Eight quantum particles joined as the complete multipartite graph K(2, 6): bounds from springs

Eight distinguishable particles of mass 1, except that number 8 has mass 10, move in the three-dimensional continuum at zero total momentum. They are bonded along 13, 14, 15, 16, 17, 18, 23, 24, 25, 26, 27, 28, and H = Σpᵢ²/2mᵢ + Σ_bonds v(r), with ħ = 1. Bound the ground-state energy E for v = ln r and v = r.

Bounds are rounded outwards (lower ones down, upper ones up), and the constants in their formulas in the safe direction. Percentages come from the printed numbers.

If the kinetic energy is at least Σap², with each p conjugate to its bond, then E is at least the sum of the lowest levels e(a) of ap² + v. The naive split divides each particle's 1/2m equally among its bonds. Any springs kr²/2 on the bonds give a split that wastes nothing: if their ground state has ⟨r²⟩ = (3/2)D on a bond, then a = kD²/2 and p = Σₗ⟨rₗ·r⟩pₗ/⟨r²⟩ (optimized Hall–Post). In the tables D, a and e are rounded down in turn, and sums count each bond of a row. For k = 1 the normal modes' z = ω² solve (z − 2)⁴(z − 6)(5z² − 41z + 17) = 0, and are 0.438, 2, 2, 2, 2, 6, 7.76, so Σω = ΣD ≈ 11.55.
bonds | naive a | D | a
13, 14, 15, 16, 17, 23, 24, 25, 26, 27 | 1/12 + 1/4 = 1/3 | 1.02631 | 0.52665
18, 28 | 1/12 + 1/40 = 13/120 | 0.64554 | 0.20836

For v = ln r, scaling gives e(a) ≥ 1.04433 + (ln a)/2. The best springs obey k ∝ 1/D, solved by iteration (0.07 s) and rounded.
bond | naive e | e at k = 1 | tuned k | D | a | e
13 (×10) | 0.4950 | 0.7237 | 0.52 | 1.3969 | 0.5073 | 0.7050
18 (×2) | −0.0670 | 0.2600 | 1 | 0.7253 | 0.2630 | 0.3765
Summing over bonds gives E ≥ 4.8160 (naive), 7.7570 (k = 1) and 7.8030 (tuned k). Parabolas α + 0.843 kr²/2 that touch v lie above it, so envelope theory gives Σα + (3/2)Σω ≤ −1.7056 + 13.0727 × √0.843, and E ≤ 10.2972. A Gaussian with variances sD has ⟨H⟩ ≤ 3.2682/s + 6 ln s + 5.7284, so E ≤ 8.0833 at s = 0.545. Write it as exp(−ρ²/4s). Any function of this hyperradius ρ sees at most −0.62252∇² + 12 ln ρ − 12.248 in 21 dimensions, the operator that reproduces those terms, so E ≤ 8.0362.
Thus 7.8030 ≤ E ≤ 8.0362. Relative to ⟨T⟩ = 6, the three splits fall short by 54%, 4.7% and 3.9%, and the envelope misses by 38%. Tuning the springs closes 16% of the gap left at k = 1.

For v = r, scaling gives e(a) ≥ 2.3381 a^(1/3). The best springs obey k ∝ 1/√D, solved by iteration (0.07 s) and rounded.
bond | naive e | e at k = 1 | tuned k | D | a | e
13 (×10) | 1.621 | 1.88815 | 0.76 | 1.16924 | 0.51950 | 1.87956
18 (×2) | 1.114 | 1.38612 | 1 | 0.67812 | 0.22992 | 1.43237
Summing over bonds gives E ≥ 18.438 (naive), 21.65374 (k = 1) and 21.66034 (tuned k). Parabolas α + 0.991 kr²/2 that touch v lie above it, so envelope theory gives Σα + (3/2)Σω ≤ 7.648 + 15.364 × √0.991, and E ≤ 22.943. A Gaussian with variances sD has ⟨H⟩ ≤ 3.8410/s + 19.884 √s, so E ≤ 21.723 at s = 0.53. Functions of its hyperradius see at most −0.73162∇² + 4.3910 ρ in 21 dimensions, so E ≤ 21.712.
Thus 21.66034 ≤ E ≤ 21.712. Relative to the best upper bound, the three splits fall short by 15%, 0.27% and 0.24%, and the envelope misses by 5.7%. Tuning the springs closes 11% of the gap left at k = 1.